Stability against breakup of charges (−1, +3, −1, −1) of masses (1.5, 1, 1, 1) in a plane

Four point charges move in a continuous plane, with H = Σ pᵢ²/2mᵢ + Σᵢ<ⱼ qᵢqⱼ/rᵢⱼ and ħ = 1. Particles 1 to 4 have charges −1, +3, −1, −1 and masses 1.5, 1, 1, 1. E is the bottom of the spectrum, at zero total momentum, with identical particles symmetric in space. Labels such as 12 name groups of particles. Is there a bound state, and by how much?

All bounds are rounded outwards (lower ones down, upper ones up). Percentages come from the printed numbers and, except the first trial function's, are rounded down.

By the HVZ theorem the continuum starts at the lowest breakup into two fragments. A trial energy proves binding only against lower bounds on those. A fragment with no attraction counts as 0, and a pair with attraction −g/r and ν = 1/mᵢ + 1/mⱼ has −2g²/ν. Triples are bounded below by a verified local energy (Barta) or by their pairs. Upper bounds come from Gaussians or from their own breakups. Rounded outwards:
12: g = 3, ν = 5/3, energy −10.8
23, 24: g = 3, ν = 2, energy −9
123, 124: [−16.8604, −16.8141], at least 55% below its pair 12
234: [−15.1788, −15.1372], at least 68% below its pair 23

The breakups, up to symmetry, are:
fragments | their charges | energy
123 + 4 | +1, −1 | [−16.8604, −16.8141]
234 + 1 | +1, −1 | [−15.1788, −15.1372]
12 + 34 | +2, −2 | −10.8
13 + 24 | −2, +2 | −9
134 + 2 | −3, +3 | 0
The lowest is 123 + 4. If the lowest breakup has oppositely charged fragments, their 1/r tail binds them. Here every breakup is of that type. So the system is bound whatever a trial function gives.

A first trial function is exp(−Σ aᵢⱼrᵢⱼ²), with a₁₂ = 4.1, a₂₃ = a₂₄ = 1.6 and the rest zero. Its kinetic energy is Σaν ≈ (4.1 × 5/3 + 2 × 1.6 × 2) ≈ 13.23. Each ⟨1/r⟩ is √(2π/Ω), where Ω is the pair's resistance in a network of conductances aᵢⱼ: Ω₁₂ = 0.2439, Ω₁₃ = Ω₁₄ = 0.8689, Ω₂₃ = Ω₂₄ = 0.6250, Ω₃₄ = 1.250. The potential energy is −3 × 5.076 + 2 × 2.689 − 6 × 3.171 + 2.242 ≈ −26.63. The total, about −13.40, is 21% short of −16.8604.

Sums of such Gaussians, symmetrized and with every aᵢⱼ locally optimized as a random search adds terms, under a growing cap on their widths, give in ball arithmetic the upper bounds U. Margins are relative, and rounded down.
Gaussians | U | margin below −16.8604 | below −16.8141 (no proof) | seconds
1 | −15.39 | −8.73% | −8.47% | 0.02
3 | −18.72 | 11.0% | 11.3% | 0.07
8 | −19.69 | 16.7% | 17.1% | 0.4
20 | −19.9527 | 18.3% | 18.6% | 1.2
60 | −19.9959 | 18.5% | 18.9% | 3.8
200 | −19.9992 | 18.6% | 18.9% | 12

U first passes −16.8604 with three Gaussians. The system is bound, by at least 3.13. A separate splitting of H into triples gives E ≥ −20.730, so the binding energy is at most 3.92.

In the last trial state (⟨1/r⟩ is rounded so as to raise the energy, and ⟨r⟩ is uncertified):
pairs | qᵢqⱼ | ⟨1/r⟩ | ⟨r⟩ | ⟨r⟩ of the pair alone
12 | −3 | 6.5449 | 0.315 | 0.278
13, 14 | +1 | 3.2793 | 0.513 | –
23, 24 | −3 | 4.9507 | 0.425 | 0.333
34 | +1 | 2.7826 | 0.601 | –